Levels of a potential that changes its power, bounded by its classical partition function

In the continuum in three dimensions, H = −∇² + V(r) (ħ = 1, mass ½), with V(r) = 30r³/(1 + r). Bound the lowest level E for ℓ = 0, 1, 2, 3, 5, 8 and 10, from integrals of the Boltzmann factor e^(−tV). Errors, in brackets, are relative to the kinetic energy.

Bounds are rounded outwards (lower ones down, upper ones up). Errors come from the printed numbers, unless stated otherwise.

Dividing out r^ℓ makes each of these levels a ground state in D = 3 + 2ℓ dimensions. There the classical partition function is Z = cJ/t^(D/2), with J = ∫r^(D−1) e^(−tV) dr and c = 2^(1−D)/Γ(D/2). Golden–Thompson gives e^(−tE) ≤ Z for every t (Symanzik's bound). One can instead bound the kinetic energy by the density's entropy (log-Sobolev), and then use Gibbs' variational principle. That raises the bound to E ≥ (D ln(e/2) − ln Z)/t, which is exact for an oscillator. For comparison, Hardy's inequality gives E ≥ min[V + 0.25(D − 2)²/r²]. From above, ψ = e^(−tV/2) has the energy ⟨V⟩ + 0.25t²⟨V′²⟩, where V′ = 30r²(3 + 2r)/(1 + r)². Integrals are enclosed in interval arithmetic, and errors are measured from the middle of a validated node count's interval.

For ℓ = 0, D = 3, c = 1/(2√π) and 10.6966 < E < 10.6967, with a kinetic energy near 6.01.
- Hardy's inequality gives the minimum of V + 0.25/r², at r ≈ 0.39, so E ≥ 2.92 (129%).
- Symanzik, at t = 0.35: J ≈ 0.05229 and ln Z ≈ −2.642, so E ≥ 7.54 (53%).
- Log-Sobolev, at t = 0.25: J ≈ 0.077216, so tE is at least about 0.9206 + 1.7472, and E ≥ 10.671 (0.43%). Numerically, Gibbs' step causes 75% of the unrounded error.
- The trial state, at t = 0.25: ⟨V⟩ ≈ 4.6626 and ⟨V′²⟩ ≈ 391.742, so E ≤ 10.784 (1.5%).

The log-Sobolev bound in the other sectors:
ℓ | c | t | J | ln Z | lower
1 | 1/(12√π) | 0.24 | 0.031499 | −2.9473 | 18.673 (0.25%)
2 | 1/(120√π) | 0.233 | 0.0205204 | −4.14768 | 27.019 (0.17%)
3 | 1/(1680√π) | 0.23 | 0.017574 | −5.4267 | 35.601 (0.13%)
5 | 1/(665280√π) | 0.222 | 0.026331 | −7.8343 | 53.258 (0.072%)
8 | 1/(17643225600√π) | 0.216 | 0.14034 | −11.5711 | 80.561 (0.041%)
10 | 1/(28158588057600√π) | 0.213 | 0.73919 | −14.0591 | 99.139 (0.030%)

The other two lower bounds, the trial state's upper bound, and the true level with its uncertified kinetic energy:
ℓ | Hardy | Symanzik | trial state | E between | ⟨T⟩
1 | 10.2 (82%) | 13.2 (53%) | 18.785 (0.83%) | 18.6990 and 18.6991 | 10.4
2 | 18.2 (59%) | 19.1 (53%) | 27.125 (0.54%) | 27.0446 and 27.0447 | 15.0
3 | 26.6 (46%) | 25.3 (52%) | 35.702 (0.39%) | 35.6258 and 35.6259 | 19.7
5 | 43.9 (32%) | 37.9 (52%) | 53.344 (0.22%) | 53.2790 and 53.2791 | 29.3
8 | 71.0 (22%) | 57.5 (52%) | 80.632 (0.12%) | 80.5789 and 80.5790 | 44.0
10 | 89.4 (18%) | 70.9 (52%) | 99.203 (0.089%) | 99.1552 and 99.1553 | 53.9

Hardy beats Symanzik for ℓ = 3, 5, 8 and 10, but never beats log-Sobolev here.